Rydberg blockade on a 9×2 array, at detuning Δ = 0

18 atoms sit on a square grid of spacing 1:
  1  2
  3  4
  5  6
  7  8
  9 10
 11 12
 13 14
 15 16
 17 18
A radius of 2.1 blockades 55 pairs. No such pair may be doubly excited. In units of half the Rabi frequency, H = −Σ σˣᵢ − Δk on the allowed configurations, where k counts excited atoms and Δ = 0. Bound the lowest energy E₀.

Bounds, including those on Hψ/ψ, ⟨k⟩ and the cliques' levels, are rounded outwards (lower ones down, upper ones up). Widths come from the printed bounds.

Keeping the blockade only inside the cliques {1,2,3,4}, {5,6,7,8}, {9,10,11,12}, {13,15,16,17}, {14,18} enlarges the space, which can only lower the energy. Each clique is then a superatom whose drive grows as √size, with lowest level −√4 = −2 and −√2 > −1.415, so E₀ ≥ −4×2 − 1.415 = −9.415.

Off-diagonal elements are ≤ 0, so E₀ ≥ min Hψ/ψ for any ψ > 0 (Barta). The N(k) configurations with k excitations leave at most F(k) atoms free to be excited. Take ψ = 0.53ᵏ. Then Hψ/ψ (last column) is lowest for an excited set that leaves the most free:
k | N | such a set | its free atoms | F | −k/0.53 − 0.53F ≥
0 | 1 | {} | {1…18} | 18 | −9.54
1 | 18 | {1} | {6…18} | 13 | −8.78
2 | 98 | {1,6} | {9,11…18} | 9 | −8.55
3 | 170 | {1,6,9} | {14…18} | 5 | −8.32
4 | 66 | {1,6,9,14} | {17} | 1 | −8.08
5 | 2 | {1,6,9,14,17} | {} | 0 | −9.44
So this ψ gives E₀ ≥ −9.54. From above, ψ = 0.45ᵏ weights the rows by N×0.2025ᵏ ≈ 1, 3.65, 4.02, 1.41, 0.111, 0.000681. The unrounded weights give ⟨k⟩ ≥ 1.606, so E₀ ≤ −(2/0.45)⟨k⟩ ≤ −7.13.

Now let ψ be any function of k. Barta gives E₀ ≥ −8.54 if every ratio r(k) = ψ(k+1)/ψ(k) has F(k)r(k) ≤ 8.54 − k/r(k−1). Rounding each down:
  r(0) = 8.54/18 → 0.474
  r(1) = (8.54 − 1/0.474)/13 → 0.494
  r(2) = (8.54 − 2/0.494)/9 → 0.499
  r(3) = (8.54 − 3/0.499)/5 → 0.505
  r(4) = (8.54 − 4/0.505)/1 → 0.619
and finally 8.54 − 5/0.619 ≈ 0.46 ≥ 0. This is a tridiagonal eigenproblem with squared off-diagonals (k+1)F(k) = 18, 26, 27, 20, 5. Rayleigh's upper bound replaces F(k) by its mean (k+1)N(k+1)/N(k), giving 18, 2²×98/18 ≈ 21.8, 3²×170/98 ≈ 15.6, 4²×66/170 ≈ 6.21, 5²×2/66 ≈ 0.758.

Or each excited atom brings its own factor:
atoms | neighbours | factor | true occupation ≈
1, 2, 17, 18 | 1: {2,3,4,5} | 0.55 | 0.15
3, 4, 15, 16 | 3: {1,2,4,5,6,7} | 0.44 | 0.06
5, 6, 13, 14 | 5: {1,3,4,6,7,8,9} | 0.55 | 0.07
7, 8, 11, 12 | 7: {3,5,6,8,9,10,11} | 0.44 | 0.08
9, 10 | 9: {5,7,8,10,11,12,13} | 0.55 | 0.08
Of the 355 configurations, none is worse than the first of these three:
  {4,7,12,15} excited, none free: −4/0.44 ≥ −9.091
  {1,6,9,14,17} excited, none free: −5/0.55 ≥ −9.091
  none excited, all free: −10×0.55 − 8×0.44 ≥ −9.020
So E₀ ≥ −9.091, against −9.54 with one factor.

Barta's and Rayleigh's bounds, each optimized separately, with parameters counted after symmetry and widths relative to the 7.2592 that driving provably gains:
  ψ(k), from the two tridiagonal eigenvalues (5 parameters): [−8.5339, −7.1648], 19%
  a factor per excited atom (5 parameters): [−9.0554, −7.2109], 25%
  × a function of k (9 parameters): [−8.2450, −7.2251], 14%
  × a factor per free atom (14 parameters): [−7.3914, −7.2572], 1.8%
  × pair factors at distance 2 in the blockade graph (22 parameters): [−7.2964, −7.2581], 0.53%
  eigenvector (all 355 configurations): [−7.2593, −7.2592]

Elsewhere ψ(k) gives [−3.63, −3.39] at Δ = −4, [−13.92, −11.45] at Δ = 2 and [−100.26, −100.03] at Δ = 20. For large Δ the ends approach −5Δ − 5/Δ and −5Δ − 0.758/Δ.